Where Temple's bound loses for ¹Σ⁺, ³Σ⁺ and ³Π in CHeH⁷⁺ (line with spacings R and 3R/2, R = 0.8 bohr)

Two electrons move in the continuum around fixed nuclei: He, C and H lie on a line in that order, with spacings R and 3R/2, where R = 0.8. In atomic units Ĥ = h₁ + h₂ + 1/r₁₂, with h = −∇²/2 − 2/r_He − 6/r_C − 1/r_H. Energies omit the nuclear repulsion, 12/0.8 + 6/1.2 + 2/2 = 21. The point group is C∞v, of whose rotations about the z axis only multiples of 45° are used to sort the states. In each of the sectors ¹Σ⁺ (totally symmetric), ³Σ⁺ and ³Π (transforming like x), the levels are E₀ ≤ E₁ ≤ …, with each multiplet counted once. How is a trial function's residual spread over kinetic energy, and what does weighting it gain?

Bounds are rounded outwards (lower ones and ρ down, upper ones up), and gaps and percentages come from the printed numbers. Gaps, w and w·m are rounded up, and shares of ‖r‖² down.

Certified lower bounds on the levels of h include −21.353 (1σ), −9.196 (2σ), −7.292 (1π), −7.155 (3σ), −4.862 (4σ), −4.263 (2π) and −3.693 (3π). Their sums bound the levels of Ĥ, as the repulsion is positive. Bazley's projection, 1/r₁₂ ≥ (Q r₁₂ Q)⁻¹ with Q spanned by the pairs of 44 orbitals, restores part of it:

sector | some low configurations without repulsion | Bazley's E₀ ≥ | Bazley's E₁ ≥
¹Σ⁺ | (1σ)² −42.706, 1σ 2σ −30.549, 1σ 3σ −28.508 | −39.398 | −29.038
³Σ⁺ | 1σ 2σ −30.549, 1σ 3σ −28.508, 1σ 4σ −26.215 | −29.222 | −27.322
³Π | 1σ 1π −28.645, 1σ 2π −25.616, 1σ 3π −25.046 | −27.267 | −24.784

For a normalized ψ of K symmetrized correlated Gaussians, λ = ⟨Ĥ⟩ is an upper bound and r = (Ĥ − λ)ψ is the residual. If λ < ρ ≤ E₁, then (Ĥ − E₀)(Ĥ − ρ) ≥ 0, which gives Temple's E₀ ≥ λ − ‖r‖²/(ρ − λ). Even with half its kinetic energy, h is certified to stay above −42. So with T the electrons' kinetic energy and any s > 0, Ĥ + c ≥ (T + s)/2 for c = 84 + s/2. Dividing the product by Ĥ + c discounts the residual's short wavelengths, and gives the weighted bound E₀ ≥ λ − μ(ρ + c)/(ρ − λ) for a certified μ ≥ 2⟨r|(T + s)⁻¹|r⟩. Both norms are rounded up far enough to cover the rounding of λ.

Both norms come from m(t) = ⟨r|exp(−tT)|r⟩, in which kinetic energies above about 1/t are damped: ‖r‖² = m(0), and μ must be at least 2∫exp(−st)m(t)dt over t > 0. That integrand is convex, so trapezoids overestimate it, and any μ ≥ Σ w·m will do. The weight w is exp(−st) times the lengths of the intervals beside t, with 2/s for the unbounded one. Each sector's first table has m for several bases, and that sum for the largest, all rounded up. Its second compares some smaller bases' gaps with their error, estimated by the height δ of their λ above the best one.

¹Σ⁺ has ρ = −29.038, s = 20 and c = 94:

t | m, K = 8 | m, K = 32 | m, K = 128 | w | w·m
0 | 205 | 32.0 | 6.71 | 5.00×10⁻⁸ | 3.36×10⁻⁷
5×10⁻⁸ | not computed | not computed | 1.28 | 2.00×10⁻⁷ | 2.56×10⁻⁷
2×10⁻⁷ | not computed | not computed | 0.355 | 9.50×10⁻⁷ | 3.38×10⁻⁷
1×10⁻⁶ | not computed | not computed | 0.0890 | 4.80×10⁻⁶ | 4.28×10⁻⁷
5×10⁻⁶ | not computed | 2.09 | 0.0218 | 1.90×10⁻⁵ | 4.15×10⁻⁷
2×10⁻⁵ | 77.0 | 1.03 | 0.00652 | 9.50×10⁻⁵ | 6.20×10⁻⁷
0.0001 | 22.6 | 0.426 | 0.00165 | 0.000480 | 7.92×10⁻⁷
0.0005 | 5.78 | 0.105 | 0.000382 | 0.00189 | 7.22×10⁻⁷
0.002 | 1.93 | 0.0282 | 0.000110 | 0.00913 | 1.01×10⁻⁶
0.01 | 0.345 | 0.00500 | 2.12×10⁻⁵ | 0.0393 | 8.34×10⁻⁷
0.05 | 0.0330 | 0.000528 | 2.48×10⁻⁶ | 0.0516 | 1.28×10⁻⁷

The sum is at most 5.88×10⁻⁶. With μ = 5.88×10⁻⁶ and λ = −39.1106709 the gap is 5.88×10⁻⁶·64.962/10.0726709 ≤ 0.0000380, against Temple's 6.71/10.0726709 ≤ 0.667. So E₀ ∈ [−39.1107089, −39.1106709].

K | λ | δ | ‖r‖² | μ | Temple gap/δ | weighted gap/δ
2 | −38.337 | 0.774 | 631 | 1.64 | 88 | 15
4 | −38.910 | 0.201 | 433 | 0.445 | 218 | 15
8 | −39.083 | 0.0277 | 205 | 0.0663 | 737 | 15
16 | −39.1063 | 0.00437 | 97.2 | 0.0105 | 2209 | 16
32 | −39.11024 | 0.000431 | 32.0 | 0.00118 | 7371 | 18

³Σ⁺ has ρ = −27.322, s = 20 and c = 94:

t | m, K = 16 | m, K = 64 | m, K = 256 | w | w·m
0 | 114 | 20.1 | 4.94 | 2.00×10⁻⁷ | 9.88×10⁻⁷
2×10⁻⁷ | not computed | not computed | 0.398 | 1.00×10⁻⁶ | 3.98×10⁻⁷
1×10⁻⁶ | not computed | not computed | 0.0830 | 4.80×10⁻⁶ | 3.99×10⁻⁷
5×10⁻⁶ | not computed | 1.68 | 0.0215 | 1.90×10⁻⁵ | 4.09×10⁻⁷
2×10⁻⁵ | 41.2 | 0.687 | 0.00815 | 9.50×10⁻⁵ | 7.75×10⁻⁷
0.0001 | 13.8 | 0.206 | 0.00297 | 0.000480 | 1.43×10⁻⁶
0.0005 | 4.28 | 0.0568 | 0.00110 | 0.00189 | 2.08×10⁻⁶
0.002 | 1.45 | 0.0187 | 0.000388 | 0.00913 | 3.55×10⁻⁶
0.01 | 0.314 | 0.00395 | 6.93×10⁻⁵ | 0.0393 | 2.73×10⁻⁶
0.05 | 0.0470 | 0.000382 | 6.44×10⁻⁶ | 0.0516 | 3.33×10⁻⁷

The sum is at most 1.31×10⁻⁵. With μ = 1.31×10⁻⁵ and λ = −29.205118 the gap is 1.31×10⁻⁵·66.678/1.883118 ≤ 0.000464, against Temple's 4.94/1.883118 ≤ 2.63. So E₀ ∈ [−29.205582, −29.205118].

K | λ | δ | ‖r‖² | μ | Temple gap/δ | weighted gap/δ
2 | −28.239 | 0.966 | 401 | 1.48 | 453 | 111
4 | −28.787 | 0.418 | 284 | 0.459 | 464 | 50
8 | −29.058 | 0.147 | 202 | 0.210 | 792 | 55
16 | −29.179 | 0.0261 | 114 | 0.0490 | 2352 | 67

³Π has ρ = −24.784, s = 20 and c = 94 (its Gaussians also reach ³Φ, which Bazley's bound puts above −23.393):

t | m, K = 16 | m, K = 64 | m, K = 256 | w | w·m
0 | 61.6 | 12.4 | 6.00 | 2.00×10⁻⁷ | 1.20×10⁻⁶
2×10⁻⁷ | not computed | not computed | 0.733 | 1.00×10⁻⁶ | 7.33×10⁻⁷
1×10⁻⁶ | not computed | 1.55 | 0.119 | 4.80×10⁻⁶ | 5.72×10⁻⁷
5×10⁻⁶ | not computed | 0.529 | 0.0293 | 1.90×10⁻⁵ | 5.57×10⁻⁷
2×10⁻⁵ | 10.3 | 0.225 | 0.0117 | 9.50×10⁻⁵ | 1.12×10⁻⁶
0.0001 | 3.46 | 0.0815 | 0.00505 | 0.000480 | 2.43×10⁻⁶
0.0005 | 1.14 | 0.0310 | 0.00189 | 0.00189 | 3.58×10⁻⁶
0.002 | 0.388 | 0.0117 | 0.000622 | 0.00913 | 5.68×10⁻⁶
0.01 | 0.0991 | 0.00234 | 0.000142 | 0.0393 | 5.59×10⁻⁶
0.05 | 0.0141 | 0.000264 | 2.34×10⁻⁵ | 0.0516 | 1.21×10⁻⁶

The sum is at most 2.27×10⁻⁵. With μ = 2.27×10⁻⁵ and λ = −27.245646 the gap is 2.27×10⁻⁵·69.216/2.461646 ≤ 0.000639, against Temple's 6.00/2.461646 ≤ 2.44. So E₀ ∈ [−27.246285, −27.245646].

K | λ | δ | ‖r‖² | μ | Temple gap/δ | weighted gap/δ
2 | −26.488 | 0.758 | 362 | 1.25 | 280 | 67
4 | −27.046 | 0.200 | 262 | 0.349 | 579 | 53
8 | −27.196 | 0.0496 | 134 | 0.0806 | 1120 | 47

At most 2.72 m(t) of ‖r‖² can lie at kinetic energies T < 1/t, so the rest lies higher. That share is shown for the largest basis, using a lower bound on its ‖r‖². The table also gives the factors by which the error and the two norms fall as K grows, and the enclosure's width relative to the ionization energy (the ion's ground energy, from a separate trial function, less this level's upper bound: −21.348 + 39.110 = 17.762 for ¹Σ⁺, −21.348 + 29.205 = 7.857 for ³Σ⁺, −21.348 + 27.245 = 5.897 for ³Π).

sector | share of ‖r‖² | K | δ falls by | μ by | ‖r‖² by | width | seconds for the largest basis
¹Σ⁺ | 1 − 2.72·0.355/6.69 ≥ 85% at T > 5000000 | 8 → 32 | 64 | 56 | 6.4 | 0.00021% | 14
³Σ⁺ | 1 − 2.72·0.398/4.93 ≥ 78% at T > 5000000 | 4 → 16 | 16 | 9.4 | 2.5 | 0.0059% | 44
³Π | 1 − 2.72·0.119/5.98 ≥ 94% at T > 1000000 | 2 → 8 | 15 | 16 | 2.7 | 0.011% | 72